Lowest level of a decomino with free, hard and attractive walls

· · A · · ·
· · B C D E
F G H I J ·

In the union of these 10 unit squares, a particle has the energy ∫|∇ψ|² + ∮αψ², so that ∂ψ/∂n + αψ = 0 on the boundary. Here α = −2 along the top of FG and the bottom of E; α = ∞ (hard, ψ = 0) along the left of F, the bottom of FGHIJ and the right of A; and α = 0 (free, or Neumann) on every other wall. Bound the lowest eigenvalue λ, in the continuum, and decide its sign. Then bound the probabilities of some well-occupied squares.

Bounds, including those on probabilities, are rounded outwards (lower ones down, upper ones up). Gaps and the probabilities' ranges come from the printed numbers.

Along a straight run of squares, the energy per unit probability is at least the lowest level of an interval with the same length and end coefficients.

direction | runs | length | α at the ends | level ≥
along x | A | 1 | 0, ∞ | 2.46
along x | BCDE | 4 | 0, 0 | 0
along x | FGHIJ | 5 | 0, ∞ | 0.09
along y | ABH | 3 | 0, ∞ | 0.27
along y | CI, DJ | 2 | 0, ∞ | 0.61
along y | E | 1 | −2, 0 | −4.27
along y | F, G | 1 | −2, ∞ | −3.67

No square's two runs are cheaper than E's, so slicing gives λ ≥ −4.27.

From above, try a piecewise bilinear ψ with these corner values:

 ·  ·  0  0  ·  ·  ·
 ·  ·  0  0  1  4  4
 0  0  0  0  1  5 19
 0  0  0  0  0  0  ·

Summed over A to J, ∫|∇ψ|² = (0 + 0 + 6 + 76 + 874 + 0 + 0 + 0 + 4 + 94)/6 = 527/3 and ∫ψ² = (0 + 0 + 12 + 310 + 2692 + 0 + 0 + 0 + 4 + 124)/36 = 1571/18. The integral of ψ² is 481/3 where α = −2. So λ ≤ −2610/1571 ≤ −1.661.

Hersch's method gives each shared edge its own number p, and adds p∫ψ² over that edge to the energy on one side and −p∫ψ² on the other, which changes nothing in total. Each square then separates into intervals with these Robin coefficients at their ends (α at walls), and λ is at least the lowest square's level. The table gives each interval's two coefficients and its ground state, with rounded constants and coordinates measured within the square, and adds up the exact levels, each rounded down.

square | x ends: ground state | y ends: ground state | level ≥
A | (0, ∞): cos(πx/2) | (−2.3, 0): cosh(2.34(1−y)) | 2.46 − 5.49 = −3.03
B | (0, −2.2): cosh(2.25x) | (0.8, 2.3): sin(1.49(1−y) + 0.57) | −5.07 + 2.21 = −2.86
C | (2.2, −1.9): sinh(1.89x + 1.3) | (0.6, 0): cos(0.705(1−y)) | −3.59 + 0.49 = −3.10
D | (1.9, −2): cosh(2.00x + 1.8) | (2.1, 0): cos(1.09(1−y)) | −4.01 + 1.19 = −2.82
E | (2, 0): cos(1.08(1−x)) | (−2, 0): cosh(2.07(1−y)) | 1.15 − 4.27 = −3.12
F | (∞, −0.8): sin(0.759x) | (∞, −2): sinh(1.92y) | 0.57 − 3.67 = −3.10
G | (0.8, 0): cos(0.791(1−x)) | (∞, −2): sinh(1.92y) | 0.62 − 3.67 = −3.05
H | (0, −1.8): cosh(1.88x) | (∞, −0.8): sin(0.759y) | −3.56 + 0.57 = −2.99
I | (1.8, −2): cosh(2.00x + 1.5) | (∞, −0.6): sin(1.05y) | −4.02 + 1.10 = −2.92
J | (2, 0): cos(1.08(1−x)) | (∞, −2.1): sinh(2.03y) | 1.15 − 4.12 = −2.97

Hence λ ≥ −3.12, set by E. Subdividing tightens this. Each row below uses the optimal p on its grid for the lower bound, and Rayleigh–Ritz with piecewise biquadratic functions for the upper one. The best trial state's kinetic energy is 3.90. Graded parts grow as 1:3:5:… from both ends.

parts per side | numbers p | functions | lower | upper | gap/kinetic energy | time
1 | 11 | 43 | −3.09 | −2.73 | 9.2% | 9 ms
2 equal | 62 | 167 | −2.97 | −2.82 | 3.8% | 20 ms
4 graded | 284 | 655 | −2.894 | −2.856 | 0.97% | 50 ms
8 graded | 1208 | 2591 | −2.8717 | −2.8621 | 0.25% | 0.2 s
16 graded | 4976 | 10303 | −2.8655 | −2.8629 | 0.067% | 0.7 s

The attraction pulls λ below zero, which the bilinear trial state is the first to prove.

Add a potential ±v where the ground state has probability P. As a trial state it gives λ(±v) ≤ λ ± vP, so with λ ≤ −2.8629, Hersch's lower bounds on λ(+v) and λ(−v) confine P.

place | v | λ(+v) ≥ | λ(−v) ≥ | proved range of P | best trial state
E | 0.5 | −2.4006 | −3.3376 | 92.4% to 95.0% | 93.7%
D | 1 | −2.8204 | −2.9234 | 4.2% to 6.1% | 5.1%